A two-dimensional donor in a disc with a magnetic field: Temple and Lehmann bounds

In effective atomic units, H = ½(−i∇ + A)² − 1/r acts in the 2D continuum region r < 3, with ψ = 0 at r = 3. The vector potential A_φ = ½r describes a uniform field B = 1. States go as e^(imφ). Enclose E, the lowest level with m = 0. Levels are counted within that sector.

Bounds, including intermediate ones, are rounded outwards (lower ones down, upper ones up). Gaps and percentages come from the printed numbers.

If E < ρ ≤ E₂, the second level, then (H − E)(H − ρ) ≥ 0. That gives Temple's E ≥ ⟨H⟩ − variance/(ρ − ⟨H⟩) whenever ⟨H⟩ < ρ. Here ½(m/r + A_φ)² = 0.125r². The term 0.125r² is at least 0. Removing the wall at r = 3 lowers every level, to the Coulomb level n = 3/2, so E₂ ≥ −1²/(2·1.5²) ≥ −0.2223. Rounding down, take ρ = −0.3.

Put r = 3x and write the radial function as f(x). On 0 < x < 1,
  Hf = [−4x f″ − 4f′ − (24 − 81x³)f]/(72x).
The measure is x dx, and f needs f(1) = 0. In two dimensions ⟨H²⟩ diverges without the cusp f′(0) = −6f(0), so that is imposed too. The first four basis functions are
  f₁ = 1 − 6x + 5x²,  Hf₁ = 8/9 − (5/3)x + (9/8)x² − (27/4)x³ + (45/8)x⁴
  f₂ = x² − x³,  Hf₂ = −2/9 + (1/6)x + (1/3)x² + (9/8)x⁴ − (9/8)x⁵
  f₃ = x³ − x⁴,  Hf₃ = −½x + (5/9)x² + (1/3)x³ + (9/8)x⁵ − (9/8)x⁶
  f₄ = x⁴ − x⁵,  Hf₄ = −(8/9)x² + (19/18)x³ + (1/3)x⁴ + (9/8)x⁶ − (9/8)x⁷
i, j | ⟨fᵢ, fⱼ⟩ | ⟨fᵢ, Hfⱼ⟩ | ⟨Hfᵢ, Hfⱼ⟩
1, 1 | 1/6 | 2713/20160 | 56887/241920
1, 2 | −13/420 | −77/2880 | −334273/5322240
2, 2 | 1/168 | 37/6720 | 6757/380160
1, 3 | −17/840 | −1283/60480 | −45103/725760
2, 3 | 1/252 | 199/41580 | 35153/1921920
3, 3 | 1/360 | 1447/332640 | 6324683/311351040
1, 4 | −1/72 | −11201/665280 | −2095859/34594560
2, 4 | 1/360 | 191/47520 | 1911269/103783680
3, 4 | 1/495 | 3083/810810 | 1670287/77837760
4, 4 | 1/660 | 44669/12972960 | 1949665/83026944

Alone, f₁ has ⟨H⟩ = 2713/3360 ≈ 0.81, which isn't below −0.3, so it gives no lower bound.
The 2×2 secular equation 6912ε² − 12924ε + 5311 = 0 has roots 0.60985 and 1.2600 (rounded up), so E ≤ 0.60985.
The 3×3 secular equation ε³ − 2.89314ε² − 5.79269ε + 4.95317 ≈ 0 has roots −1.8120, 0.67890 and 4.0264 (rounded up), so E ≤ −1.8120. Lehmann's vector, which maximizes the Temple bound, is near
  f = f₁ + 8f₂ − 4f₃ = 1 − 6x + 13x² − 12x³ + 4x⁴,
  Hf = −8/9 + (5/3)x + (113/72)x² − (97/12)x³ + (117/8)x⁴ − (27/2)x⁵ + (9/2)x⁶,
with ⟨H⟩ = −1733/1056 ≈ −1.64 and variance 1.375. Subtracting 1.375/1.34 ≈ 1.03 gives E ≥ −2.67.
The 4×4 secular equation ε⁴ − 11.1107ε³ + 10.9994ε² + 52.2422ε − 36.6790 ≈ 0 has roots −1.9492, 0.66774, 3.0008 and 9.3915 (rounded up), so E ≤ −1.9492. Lehmann's vector is near
  f = 3f₁ + 32f₂ − 32f₃ + 12f₄ = 3 − 18x + 47x² − 64x³ + 44x⁴ − 12x⁵,
  Hf = −40/9 + (49/3)x − (1037/72)x² − (73/4)x³ + (455/8)x⁴ − 72x⁵ + (99/2)x⁶ − (27/2)x⁷,
with ⟨H⟩ = −186815/96096 ≈ −1.94405 and variance 0.08884. Subtracting 0.08884/1.644 ≈ 0.05404 gives E ≥ −1.9981.

More polynomials close the gap, which is given relative to Δ = E₂ − E ≈ 2.62:
functions | Ritz upper | Temple with Ritz's vector | Lehmann lower | gap/Δ | seconds
1 | 0.81 | no bound | no bound | – | <0.001
2 | 0.61 | no bound | no bound | – | 0.002
3 | −1.81 | −2.96 | −2.62 | 0.31 | 0.003
4 | −1.949 | −2.023 | −1.997 | 0.018 | 0.005
6 | −1.95496 | −1.95528 | −1.95515 | 7.3e-5 | 0.009
8 | −1.95497539 | −1.95497612 | −1.95497578 | 1.5e-7 | 0.01
11 | −1.954975405416 | −1.954975405447 | −1.954975405430 | 5.3e-12 | 0.02

The lower bound that each floor gives, with four functions (the last is min Hψ/ψ for a polynomial with one node):
floor | ρ | Lehmann
free atom | −0.2223 | −1.9940
local energy | 0.66 | −1.9765
At ρ = −0.3, raising the lower bound from −1.997 to −1.954975405430 closes 88% of the 4-function gap.

The sector's lowest level of H + g/r is concave in g, with slope ⟨1/r⟩. Local-energy bounds put it above −1.566 at g = 0.1, above −2.383 at g = −0.1 and below −1.954 at g = 0. The two chords give 3.88 ≤ ⟨1/r⟩ ≤ 4.29.